Gap of an Ising-like XXZ ferromagnet on the cubic lattice

Spins ½ sit on the cubic lattice (each site has 6 neighbours). H sums a term h over the bonds: P + (1/2)Q, where P projects on |↑↑⟩ − |↓↓⟩ and Q on the singlet. Bound the least nonzero level Δ in the limit of large tori.

All bounds are rounded outwards (lower ones down, upper ones up). The percentage width comes from the printed bounds.

In Pauli matrices, h = 3/8 − (3/8)XX′ + (1/8)YY′ + (1/8)ZZ′. The two uniform products of |↑⟩ ± |↓⟩ have zero energy, and overlap by 0 per site.

Upper bounds. Call one ground state's spin 0 and the orthogonal spin 1. Then h gives 01 the energy 3/4, with amplitude 1/4 for 01 ↔ 10. Waves of a few flips become orthogonal to both ground states on large tori. One flip spread evenly over all sites costs 6 × 1 = 6. The best one-flip Bloch wave found gives Δ ≤ 3.00001.

Lower bounds come from H² ≥ γH. In H², products of disjoint bonds are ≥ 0, and adjacent ones obey {h,h′} ≥ −c(h + h′), with c set by the worse parity sector of three spins:
on ↑↑↑, ↓↓↑, ↓↑↓, ↑↓↓: h + h′ = [[4,−2,0,−2], [−2,3,−1,0], [0,−1,2,−1], [−2,0,−1,3]]/4, {h,h′} = [[8,−6,4,−6], [−6,4,−3,5], [4,−3,2,−3], [−6,5,−3,4]]/16, c = 1/12
Also (1/2)h ≤ h² ≤ h. So each bond is left with γ = 1/2 − 10 × 1/12 ≈ −0.33, which proves nothing.

Knabe's argument squares the star of bonds at each site, which counts each adjacent pair once and each h² twice. The star of 6 has gap ≥ 0.652. Then each bond is left with γ = 0.652 + 0.652 − 1, and Δ ≥ 0.304.
The squares of bonds have gap 1. Square each instead, correct the count of h², and pay c for the adjacent pairs left over. Then each bond is left with γ = 4 × 1 − 3 − 2 × 1/12, and Δ ≥ 5/6.

A semidefinite program instead splits H² − γH, sharing out its nearby products and each P and Q among clusters so that every cluster's operator is ≥ 0:
clusters added | shapes so far | unknown weights | Δ ≥ | seconds
three connected sites | 2 | 4 | none | 0.02
a site with its neighbours and all their mutual bonds | 3 | 8 | 0.659 | 0.1
loops of 4 sites | 4 | 12 | 2.77 | 0.1
all connected sets of 4 | 10 | 48 | 2.99999 | 0.2

So 2.99999 ≤ Δ ≤ 3.00001, a width of under 0.001% of the upper bound.